Ising network of six spins with a mode that reaches one spin

With Pauli matrices X, Y, Z, and no cut-off on the quanta, whose energy is the unit,
H = h + a†a + gV(a + a†), g = 1,
h = 0.25(X₁ + X₂ + X₃ + X₄ + X₅ + X₆) + Z₁Z₂ + Z₁Z₆ + Z₂Z₃ + Z₂Z₄ + Z₂Z₅ + Z₃Z₄ + Z₃Z₅ + Z₃Z₆ + Z₄Z₅ + Z₄Z₆ + Z₅Z₆,
V = Z₄.
Enclose the lowest energy E.

Bounds are rounded outwards (lower ones down, upper ones up). Gaps come from the printed numbers.

h has the lowest level −5.503. With |A|² = A†A, dropping |a + gV|² leaves h − V² ≥ −6.503, where
V² = 1.
The bound ignores the commutators
C = [h, V] = −0.5iY₄,
D = [V, C] = −X₄,
C†C = 0.25.

Eigenstates have ⟨[H, Va]⟩ = ⟨(C − V)a − gV²⟩ = 0. Adding cg times this and its adjoint turns the square into |a + g(1 − c)V − gcC|², and leaves h − g²[(1 + c²)V² − c(1 − c)D + c²C†C]. Its lowest level, a lower bound on E for any c, is at least −6.477 at c = 0.05, −6.464 at 0.1, −6.462 at 0.15, −6.473 at 0.2 and −6.494 at 0.25 (near the best of eleven values tried, 10 ms in all). For c = 0.15 the operator is
h − 1.0225V² + 0.1275D − 0.0225C†C = −1.028125 + 0.25(X₁ + X₂ + X₃ + X₅ + X₆) + 0.1225X₄ + Z₁Z₂ + Z₁Z₆ + Z₂Z₃ + Z₂Z₄ + Z₂Z₅ + Z₃Z₄ + Z₃Z₅ + Z₃Z₆ + Z₄Z₅ + Z₄Z₆ + Z₅Z₆.

The adiabatic bound works with the coordinate q = (a + a†)/2 instead. The zero-point energy of an oscillator of frequency κ gives a†a ≥ (1 − κ²)q² − (1 − κ)/2, and what is left can be minimized at each q. The lowest level of h + 2qV is concave in q, so it lies above its chords, and its slope is at most 2 in size. At q = 0, ±0.2, …, ±1.2 it is at least −5.503, −5.844, −6.231, −6.625, −7.022, −7.419, −7.818. With κ = 0.25 the worst piece is −5.424 − 1.995q + 0.9375q² − 0.375, at q ≈ 1.064, so E ≥ −6.861. A finer and wider grid gives −6.861 at κ = 0.25, and a coherent state at q = 1 gives E ≤ −6.418.

Ritz gives −6.062 with 1 quantum, −6.289 with 2, −6.412 with 4 and −6.4231015 with 8. From below, E ≥ x if every 64×64 pivot Fₙ = h + n − x − (n + 1)g²VFₙ₊₁⁻¹V is positive, where a completed square shows Fₙ ≥ n/2 for large n. With that and Ritz at 19 quanta, E is in [−6.4231091, −6.4231090] (60 ms). Relative to the shift from h's level (≈ 0.920) the gaps are 8.7% (square), 4.2% (commutator) and 48% (adiabatic).

uncertified means | h | D
lowest level at c = 0 | −5.50 | 0.65
at c = 0.15 | −5.49 | 0.40
Ritz state, with ⟨a†a⟩ ≈ 0.97 | −5.43 | 0.12

As g varies, with the lower bounds on the left:
g | square | commutator (c) | adiabatic (κ) | E | coherent state
0.25 | −5.566 | −5.562 (0.15) | −5.720 (0.75) | [−5.554, −5.553] | −5.534
0.5 | −5.753 | −5.740 (0.15) | −6.016 (0.55) | [−5.714, −5.713] | −5.689
0.75 | −6.066 | −6.039 (0.15) | −6.390 (0.35) | [−6.000, −5.999] | −5.987
1 | −6.503 | −6.462 (0.15) | −6.861 (0.25) | [−6.424, −6.423] | −6.418
1.5 | −7.753 | −7.691 (0.1) | −8.137 (0.1) | [−7.665, −7.664] | −7.663
2 | −9.503 | −9.427 (0.05) | −9.897 (0.05) | [−9.412, −9.411] | −9.411